Three-spin clusters in a Heisenberg magnet on an infinite chain of linked triangles

Site i has spin sᵢ and spin vector Sᵢ (ħ = 1). H is the sum of h over all shifts of the site numbers by multiples of 3. Enclose the ground-state energy per cell, e₀, for
  (a) h = S₁·S₂ + S₁·S₃ + 4S₂·S₃ + S₃·S₄, with all spins 1/2
  (b) h = 2S₁·S₂ + 2S₁·S₃ + 2S₂·S₃ − S₃·S₄, with all spins 1/2
  (c) h = 2S₁·S₂ + S₁·S₃ + S₂·S₃ + 4S₃·S₄, with all spins 1/2
  (d) h = 4S₁·S₂ + 2S₁·S₃ + 2S₂·S₃ + S₃·S₄, with all spins 1/2

Bounds are rounded outwards (lower ones down, upper ones up). Percentages come from the rounded numbers as printed.

(a) Giving each term its own lowest eigenvalue, e₀ ≥ −21/4. On the doublets of three spins ½, the swaps 2Sᵢ·Sⱼ + ½ act as reflections in mirrors 60° apart. So a cluster with couplings u, v, w has the levels −(u + v + w)/4 ± R/2, with R² = u² + v² + w² − uv − uw − vw, and a quartet at (u + v + w)/4. Translates of a term count as the same term. Split h into these parts:
  S₁·S₂ + S₁·S₃ + S₂·S₃ has R² = 1 + 1 + 1 − 1 − 1 − 1 = 0, minimum −3/4
  3S₂·S₃ + S₃·S₄ has R² = 9 + 1 − 3 = 7, minimum −1 − √7/2
The shared terms add up: 1 + 3 = 4 for S₂·S₃. So e₀ ≥ −7/4 − √7/2 ≥ −3.0729.

For an upper bound, take the state, repeated every three sites, with
  the singlet S₂·S₃ = −3/4
  S₁ᶻ = 1/2
A bond between separate factors of the state gives ⟨Sᵢᶻ⟩⟨Sⱼᶻ⟩. This gives ⟨h⟩ = 4·(−3/4) = −3.

Hence −3.0729 ≤ e₀ ≤ −3, a gap of 2.4% of the trial energy's depth below the spectrum's mean (at 0). A ring of 12 sites gives −3.067 (uncertified).

(b) Term by term, e₀ ≥ −19/4. Split h into these parts:
  −S₃·S₄ ≥ −1/4
  2S₁·S₂ + 2S₁·S₃ + 2S₂·S₃ has R² = 4 + 4 + 4 − 4 − 4 − 4 = 0, minimum −3/2
So e₀ ≥ −7/4 = −1.75.

For an upper bound, take the state, repeated every six sites, with
  the singlets S₂·S₃ = S₄·S₅ = −3/4
  S₁ᶻ = S₆ᶻ = 1/2
Two cells give e₀ ≤ [2·(−3/4) + 2·(−3/4) − (1/2)·(1/2)]/2 = −13/8 = −1.625.

Hence −1.75 ≤ e₀ ≤ −1.625, a gap of 7.7% of the trial energy's depth below the spectrum's mean (at 0). A ring of 12 sites gives −1.711.

(c) Term by term, e₀ ≥ −6. Split h into these parts:
  (2/3)S₁·S₂ + (2/3)S₁·S₃ + (2/3)S₂·S₃ has R² = 4/9 + 4/9 + 4/9 − 4/9 − 4/9 − 4/9 = 0, minimum −1/2
  (1/3)S₁·S₃ + (2/3)S₃·S₄ has R² = 1/9 + 4/9 − 2/9 = 1/3, minimum −1/4 − √3/6
  (1/3)S₂·S₃ + (2/3)S₃·S₄ has R² = 1/3, minimum −1/4 − √3/6
  (8/3)S₃·S₄ + (4/3)S₄·S₅ has R² = 64/9 + 16/9 − 32/9 = 16/3, minimum −1 − 2√3/3
Here 2/3 + 4/3 = 2 for S₁·S₂; 2/3 + 1/3 = 1 for S₁·S₃, S₂·S₃; 2/3 + 2/3 + 8/3 = 4 for S₃·S₄. So e₀ ≥ −2 − √3 ≥ −3.7321.

For an upper bound, take the state, repeated every six sites, with
  S₃ + S₅ (spin 1) and S₂ + S₄ (spin 1) coupled to spin 0, with scalar product −2
  the singlet S₆·S₇ = −3/4
In a group of sites at its largest spin p, Sᵢ acts as sᵢ/p times the group's spin, and an inner bond gives sᵢsⱼ. Two cells give e₀ ≤ [−1/2 + 4·(−1/2) + 2·(−1/2) + 4·(−3/4)]/2 = −13/4 = −3.25.

Hence −3.7321 ≤ e₀ ≤ −3.25, a gap of 15% of the trial energy's depth below the spectrum's mean (at 0). A ring of 12 sites gives −3.389.

(d) Term by term, e₀ ≥ −27/4. Split h into these parts:
  2S₁·S₂ + 2S₁·S₃ + 2S₂·S₃ has R² = 4 + 4 + 4 − 4 − 4 − 4 = 0, minimum −3/2
  S₃·S₄ + 2S₄·S₅ has R² = 1 + 4 − 2 = 3, minimum −3/4 − √3/2
Here 2 + 2 = 4 for S₁·S₂. So e₀ ≥ −9/4 − √3/2 ≥ −3.1161.

For an upper bound, take the state, repeated every three sites, with
  the singlet S₁·S₂ = −3/4
  S₃ᶻ = 1/2
This gives ⟨h⟩ = 4·(−3/4) = −3.

Hence −3.1161 ≤ e₀ ≤ −3, a gap of 3.9% of the trial energy's depth below the spectrum's mean (at 0). A ring of 12 sites gives −3.096.